Stability against breakup of charges (+2, +1, −1, −1, −2) of masses (1, 1, 1, 1, 1)

Five point charges move in continuous three-dimensional space, with H = Σ pᵢ²/2mᵢ + Σᵢ<ⱼ qᵢqⱼ/rᵢⱼ and ħ = 1. Particles 1 to 5 have charges +2, +1, −1, −1, −2 and masses 1, 1, 1, 1, 1. E is the bottom of the spectrum, at zero total momentum, with identical particles symmetric in space. Labels such as 13 name groups of particles. Is there a bound state, and by how much?

All bounds are rounded outwards (lower ones down, upper ones up). Percentages come from the printed numbers and, except the first trial function's, are rounded down.

By the HVZ theorem the continuum starts at the lowest breakup into two fragments. A trial energy proves binding only against lower bounds on those. A fragment with no attraction counts as 0, and a pair with attraction −g/r and ν = 1/mᵢ + 1/mⱼ has −g²/(2ν). Triples are bounded below by a verified local energy (Barta) or by their pairs, and quadruples by a splitting into triples. Upper bounds come from Gaussians or from their own breakups. Rounded outwards:
13, 14: g = 2, ν = 2, energy −1
15: g = 4, ν = 2, energy −4
23, 24: g = 1, ν = 2, energy −0.25
25: g = 2, ν = 2, energy −1
123, 124: [−1.001360, −1.000000], not shown to be below its pair 13
125: [−4.007360, −4.000000], not shown to be below its pair 15
134: [−1.477510, −1.470985], at least 47% below its pair 13
135, 145: [−4.007360, −4.000000], not shown to be below its pair 15
234: [−0.263795, −0.262004], at least 4.8% below its pair 23
235, 245: [−1.001360, −1.000000], not shown to be below its pair 25
1234: [−1.516506, −1.470985]
1235, 1245: [−4.282463, −4.250000]
1345: [−4.006201, −4.000000]
2345: [−1.001701, −1.000000]

The breakups, up to symmetry, are:
fragments | their charges | energy
234 + 15 | −1, 0 | [−4.263795, −4.262004]
135 + 24 | −1, 0 | [−4.257360, −4.250000]
1235 + 4 | 0, −1 | [−4.282463, −4.250000]
125 + 34 | +1, −2 | [−4.007360, −4.000000]
1345 + 2 | −2, +1 | [−4.006201, −4.000000]
134 + 25 | 0, −1 | [−2.477510, −2.470985]
235 + 14 | −2, +1 | [−2.001360, −2.000000]
1234 + 5 | +1, −2 | [−1.516506, −1.470985]
123 + 45 | +2, −3 | [−1.001360, −1.000000]
2345 + 1 | −3, +2 | [−1.001701, −1.000000]
345 + 12 | −4, +3 | 0
The threshold is in [−4.282463, −4.262004].

A first trial function is exp(−Σ aᵢⱼrᵢⱼ²), with a₁₃ = a₁₄ = 0.0019, a₁₅ = 1.1, a₂₃ = a₂₄ = 0.029, a₂₅ = 0.0019 and the rest zero. Its kinetic energy is (3/2)Σaν ≈ (3/2)(2 × 0.0019 × 2 + 1.1 × 2 + 2 × 0.029 × 2 + 0.0019 × 2) ≈ 3.49. Each ⟨1/r⟩ is √(8/(πΩ)), where Ω is the pair's resistance in a network of conductances aᵢⱼ: Ω₁₂ = 183.0, Ω₁₃ = Ω₁₄ = 193.6, Ω₁₅ = 0.9081, Ω₂₃ = Ω₂₄ = 33.05, Ω₂₅ = 183.3, Ω₃₄ = 64.72, Ω₃₅ = Ω₄₅ = 193.9. The potential energy is 2 × 0.1180 − 4 × 0.1147 − 4 × 1.675 − 2 × 0.2776 − 2 × 0.1179 + 0.1984 + 4 × 0.1146 ≈ −7.06. The total, about −3.57, is 17% short of −4.282463.

Sums of such Gaussians, symmetrized and with every aᵢⱼ locally optimized as a random search adds terms, under a growing cap on their widths, give in ball arithmetic the upper bounds U. Margins are relative, and rounded down.
Gaussians | U | margin below −4.282463 | below −4.262004 (no proof) | seconds
1 | −3.6122 | −15.7% | −15.3% | 0.1
4 | −4.2135 | −1.62% | −1.14% | 0.4
12 | −4.2539 | −0.667% | −0.191% | 1.2
35 | −4.261125 | −0.499% | −0.0207% | 2.6
100 | −4.261938 | −0.480% | −0.00155% | 7.2
300 | −4.261976 | −0.479% | −6.57×10⁻⁴% | 28

The best U stays 2.8×10⁻⁵ above the fragments' upper bound, with ⟨r₃₅⟩ = 170 in the last trial state. So no binding is found, though these bounds don't exclude it. A separate splitting of H into triples gives E ≥ −4.431, so the binding energy is at most 0.169.